At which order in the interaction does each density-matrix bound fail? Cyclic P₃⁺, (8e, 6o)

The model geometry is D3h, with these bond lengths in Å: P1–P2, P1–P3, P2–P3 2.11. H is the Coulomb Hamiltonian of 8 electrons in the 6 active orbitals of a ¹A₁ CASSCF/cc-pVDZ solution, with 18 inner orbitals (9 a₁, 1 a₂, 2 b₁, 6 b₂) kept full. The orbitals listed are the canonical Hartree–Fock orbitals of this H. This finite model is defined by its integrals in double precision, and its lower bounds say nothing about the continuum.

Orbitals (C2v labels; main atomic weights):
1 (b₂): mainly s; P2/P3 3s 80%, P2/P3 3p 14%
2 (a₁): mainly s; P2/P3 3s 74%, P2/P3 3p 21%
3 (a₁): on P1; P1 3s 60%, P1 3p 33%
4 (b₁): π(P–P); P2/P3 3p 67%, P1 3p 30%
5 (a₂): π*(P2–P3); P2/P3 3p 98%
6 (b₁): π*(P1–P2, P1–P3); P1 3p 65%, P2/P3 3p 25%, non-valence 10%

The determinant Φ with occupations |222200⟩ lies at −1021.9372 hartree. E is H's lowest singlet eigenvalue, in millihartree (mEh) from there, and −E will be called the correlation energy. Now let F be Φ's Fock operator and H(λ) = F + λ(H − F), with integrals again in double precision. E(λ) is its lowest singlet eigenvalue minus ⟨Φ|H(λ)|Φ⟩. How do the lower bounds on E(λ)/λ² depend on λ?

Energy bounds are rounded outwards (lower ones down, upper ones up). The gaps and percentages that follow come from the printed numbers, and are rounded up where marked ≤.

⟨H⟩ is linear in the one- and two-electron density matrices (the moments), so its minimum under conditions that every state obeys is a lower bound, here certified in interval arithmetic. The minimizing moments are called the optimum. With annihilators a, occupations n = a†a and their total N, ⟨B†B⟩ ≥ 0 for any linear combination B of monomials aa (D), a†a† (Q) or a†a (G). For aaa (T1) or a†aa (T2), the three-electron terms cancel in ⟨B†B + BB†⟩ ≥ 0. The moments are spin-invariant, and obey the sum rules ⟨X(N − 8)⟩ = ⟨XS_z⟩ = 0 for X = 1 or a†a.

The orbital energies are −880, −837, −755, −637, −192, −126 mEh. As λ → 0, E/λ² tends to the MP2 energy. In it, moving electrons i,j → a,b gives −c(x² + y² − xy)/Δ, with the repulsion integrals x = (i,a|j,b) and y = (i,b|j,a), the rise Δ in orbital energies, and c = 1, 2 or 4 orderings of the indices. The largest terms are:
3,3 → 6,6: (3,6|3,6) = 91, so −91²/1258 = −6.6
4,4 → 5,5: (4,5|4,5) = 74, so −74²/890 = −6.2
4,4 → 6,6: (4,6|4,6) = 56, so −56²/1022 = −3.1
1,1 → 5,5: (1,5|1,5) = 56, so −56²/1376 = −2.3
2,2 → 5,5: (2,5|2,5) = 41, so −41²/1290 = −1.3
1,2 → 5,6: (1,5|2,6) = −22 and (1,6|2,5) = −18, so −4×(22² + 18² − 22×18)/1399 = −1.2
1,3 → 5,6: (1,5|3,6) = 11 and (1,6|3,5) = 3, so −4×(11² + 3² − 11×3)/1317 = −0.3
From unrounded integrals, all terms add up to −21.20 (uncertified).

Bounds on E/λ², from above by the numerically exact full-CI state Ψ, with each gap as a share of that correlation energy. Pauli caps each spin orbital at one electron, and – was not solved. At λ = 2, the lowest state is no longer one that resembles Φ.
λ | weight of Φ | upper | D+Pauli | DQ | DG | DQG | DQG+T1 | DQG+T1+T2
1/32 | 0.99998 | −21.4585 | −38430 (178990%) | −35.66 (66%) | −26.49 (23%) | −21.5470 (0.41%) | −21.4855 (0.13%) | –
1/16 | 0.99992 | −21.7206 | −19457 (89479%) | −35.96 (66%) | −26.92 (24%) | −21.8188 (0.45%) | −21.7452 (0.11%) | –
1/8 | 0.9997 | −22.2648 | −10025 (44926%) | −36.58 (64%) | −27.83 (25%) | −22.3889 (0.56%) | −22.2906 (0.12%) | −22.2650 (≤ 0.00090%)
1/4 | 0.9985 | −23.4410 | −5336 (22664%) | −37.89 (62%) | −29.86 (27%) | −23.650 (0.89%) | −23.4924 (0.22%) | −23.4412 (≤ 0.00086%)
1/2 | 0.9926 | −26.2216 | −2935 (11093%) | −40.90 (56%) | −35.08 (34%) | −26.797 (2.2%) | −26.3802 (0.60%) | −26.2229 (0.0050%)
1 | 0.949 | −34.5545 | −1663 (4713%) | −49.47 (43%) | −53.72 (55%) | −37.74 (9.2%) | −35.156 (1.7%) | −34.5830 (0.082%)
2 | 0.000 | −109.266 | −1024 (837%) | −205.5 (88%) | −164.1 (50%) | −113.83 (4.2%) | −111.43 (2.0%) | −109.783 (0.47%)
−1/2 | 0.9966 | −17.8141 | −4496 (25138%) | −32.65 (83%) | −21.48 (21%) | −18.149 (1.9%) | −17.9993 (1.0%) | −17.8146 (0.0028%)
−1 | 0.990 | −15.3667 | −2638 (17067%) | −31.95 (108%) | −18.90 (23%) | −15.889 (3.4%) | −15.695 (2.1%) | −15.3688 (0.014%)
seconds at λ = 1 | – | – | 0.01 | 0.02 | 0.02 | 0.03 | 0.05 | 0.2

If a gap in E goes as λᵖ, then doubling λ multiplies the gap in E/λ² by 2ᵖ⁻².
conditions | λ | p
D+Pauli | 1/32 to 1/16 | 2 + log₂(19435.2794/38408.5415) = 1.0
DQ | 1/32 to 1/16 | 2 + log₂(14.2394/14.2015) = 2.0
DG | 1/32 to 1/16 | 2 + log₂(5.1994/5.0315) = 2.0
DQG | 1/32 to 1/16 | 2 + log₂(0.0982/0.0885) = 2.2
DQG+T1 | 1/32 to 1/16 | 2 + log₂(0.0246/0.0270) = 1.9
To judge by these couplings: D+Pauli fails already at first order; DQ, DG, DQG and DQG+T1 get the second-order (MP2) term wrong; DQG+T1+T2 is too tight to measure.

An eigenvalue is the least value of a condition's mean square over B with coefficients of norm 1. These are uncertified, like the moments below (– if above −10⁻⁵).
λ | 1/8 | 1/4 | 1/2 | 1 | 2 | −1/2 | −1
G at the DQ optimum | −0.00076 | −0.0032 | −0.015 | −0.090 | −0.80 | −0.0083 | −0.025
T1 at the DQG optimum | −0.00003 | −0.00015 | −0.00087 | −0.011 | −0.11 | −0.00053 | −0.0020
T2 at the DQG optimum | −0.00004 | −0.00019 | −0.0013 | −0.015 | −0.14 | −0.00069 | −0.0025

At λ = 1/4, the DQ optimum violates G, for example on orbital 6 [π*(P1–P2, P1–P3)]. For B = a†₆↑a₆↓, B†B = (1−n₆↑)n₆↓ = n₆↓ − n₆↑n₆↓ has the rounded mean 0.0000 in Ψ, but −0.0005 in that optimum.

At λ = 1/4, the DQG optimum violates T1, for example on orbitals 3 [on P1], 4 [π(P–P)], 5 [π*(P2–P3)] and 6 [π*(P1–P2, P1–P3)]. Take B₁ = a₆↑a₅↓a₅↑, B₂ = a₆↑a₄↓a₄↑ and B₃ = a₆↑a₃↓a₃↑ (braces are anticommutators).
rounded mean of | Ψ | DQG
{B₁†, B₁} = n₅↑n₅↓n₆↑ + (1−n₅↑)(1−n₅↓)(1−n₆↑) = 1 − n₅↑ − n₅↓ − n₆↑ + n₅↑n₅↓ + n₅↑n₆↑ + n₅↓n₆↑ | 0.998533 | 0.998810
{B₂†, B₂} = n₄↑n₄↓n₆↑ + (1−n₄↑)(1−n₄↓)(1−n₆↑) | 0.001016 | 0.000872
{B₃†, B₃} = n₃↑n₃↓n₆↑ + (1−n₃↑)(1−n₃↓)(1−n₆↑) | 0.000252 | 0.000213
{B₁†, B₂} = [n₆↑ + (1−n₆↑)]a†₅↑a†₅↓a₄↓a₄↑ = a†₅↑a†₅↓a₄↓a₄↑ | −0.023435 | −0.023511
{B₁†, B₃} = [n₆↑ + (1−n₆↑)]a†₅↑a†₅↓a₃↓a₃↑ = a†₅↑a†₅↓a₃↓a₃↑ | −0.000225 | 0.000041
{B₂†, B₃} = [n₆↑ + (1−n₆↑)]a†₄↑a†₄↓a₃↓a₃↑ = a†₄↑a†₄↓a₃↓a₃↑ | 0.000306 | 0.000303
For B = B₁ + 34B₂ − 40B₃, the last column gives ⟨B†B + BB†⟩ = 0.998810 + 1156×0.000872 + 1600×0.000213 − 68×0.023511 − 80×0.000041 − 2720×0.000303 = −0.078546, against 0.168329 in Ψ.

At λ = 1/4, the DQG optimum violates T2, for example on orbitals 3 [on P1], 4 [π(P–P)] and 5 [π*(P2–P3)]. Take B₁ = a†₅↓a₄↑a₃↑, B₂ = a†₄↓a₅↑a₃↑ and B₃ = a†₃↓a₅↑a₄↑.
rounded mean of | Ψ | DQG
{B₁†, B₁} = n₃↑n₄↑(1−n₅↓) + (1−n₃↑)(1−n₄↑)n₅↓ = n₅↓ + n₃↑n₄↑ − n₃↑n₅↓ − n₄↑n₅↓ | 0.99858 | 0.99879
{B₂†, B₂} = n₃↑(1−n₄↓)n₅↑ + (1−n₃↑)n₄↓(1−n₅↑) | 0.00098 | 0.00087
{B₃†, B₃} = (1−n₃↓)n₄↑n₅↑ + n₃↓(1−n₄↑)(1−n₅↑) | 0.00022 | 0.00015
{B₁†, B₂} = −[n₃↑ + (1−n₃↑)]a†₄↑a†₄↓a₅↓a₅↑ = −a†₄↑a†₄↓a₅↓a₅↑ | 0.02344 | 0.02351
{B₁†, B₃} = [n₄↑ + (1−n₄↑)]a†₃↑a†₃↓a₅↓a₅↑ = a†₃↑a†₃↓a₅↓a₅↑ | −0.00023 | 0.00004
{B₂†, B₃} = −[n₅↑ + (1−n₅↑)]a†₃↑a†₃↓a₄↓a₄↑ = −a†₃↑a†₃↓a₄↓a₄↑ | −0.00031 | −0.00030
For B = B₁ − 31B₂ − 41B₃, the last column gives ⟨B†B + BB†⟩ = 0.99879 + 961×0.00087 + 1681×0.00015 − 62×0.02351 − 82×0.00004 − 2542×0.00030 = −0.13649, against 0.08774 in Ψ.

At λ = 2, the DQ optimum violates G, for example on orbitals 1 [mainly s], 3 [on P1], 5 [π*(P2–P3)] and 6 [π*(P1–P2, P1–P3)]. Take B₁ = a†₅↑a₆↓ and B₂ = a†₁↑a₃↓.
rounded mean of | Ψ | DQ
B₁†B₁ = (1−n₅↑)n₆↓ = n₆↓ − n₅↑n₆↓ | 0.094 | 0.062
B₂†B₂ = (1−n₁↑)n₃↓ = n₃↓ − n₁↑n₃↓ | 0.001 | 0.044
B₁†B₂ = a†₆↓a₅↑a†₁↑a₃↓ = a†₁↑a†₆↓a₅↑a₃↓ | 0.002 | 0.275
In the last column the cross term's size exceeds the Cauchy–Schwarz limit √(0.062×0.044) = 0.052. For B = B₁ − B₂, ⟨B†B⟩ = 0.062 + 0.044 − 2×0.275 = −0.444, against 0.091 in Ψ.

At λ = −1, the DG optimum violates Q, for example on orbitals 4 [π(P–P)] and 5 [π*(P2–P3)]. For B = a†₄↑a†₅↑, B†B = (1−n₄↑)(1−n₅↑) = 1 − n₄↑ − n₅↑ + n₄↑n₅↑ has the mean 0.0019 in Ψ, but −0.0013 in that optimum.

The DQ gap is 0.78 times the DG gap with repulsion (λ = 1), and 4.7 times it with attraction (λ = −1).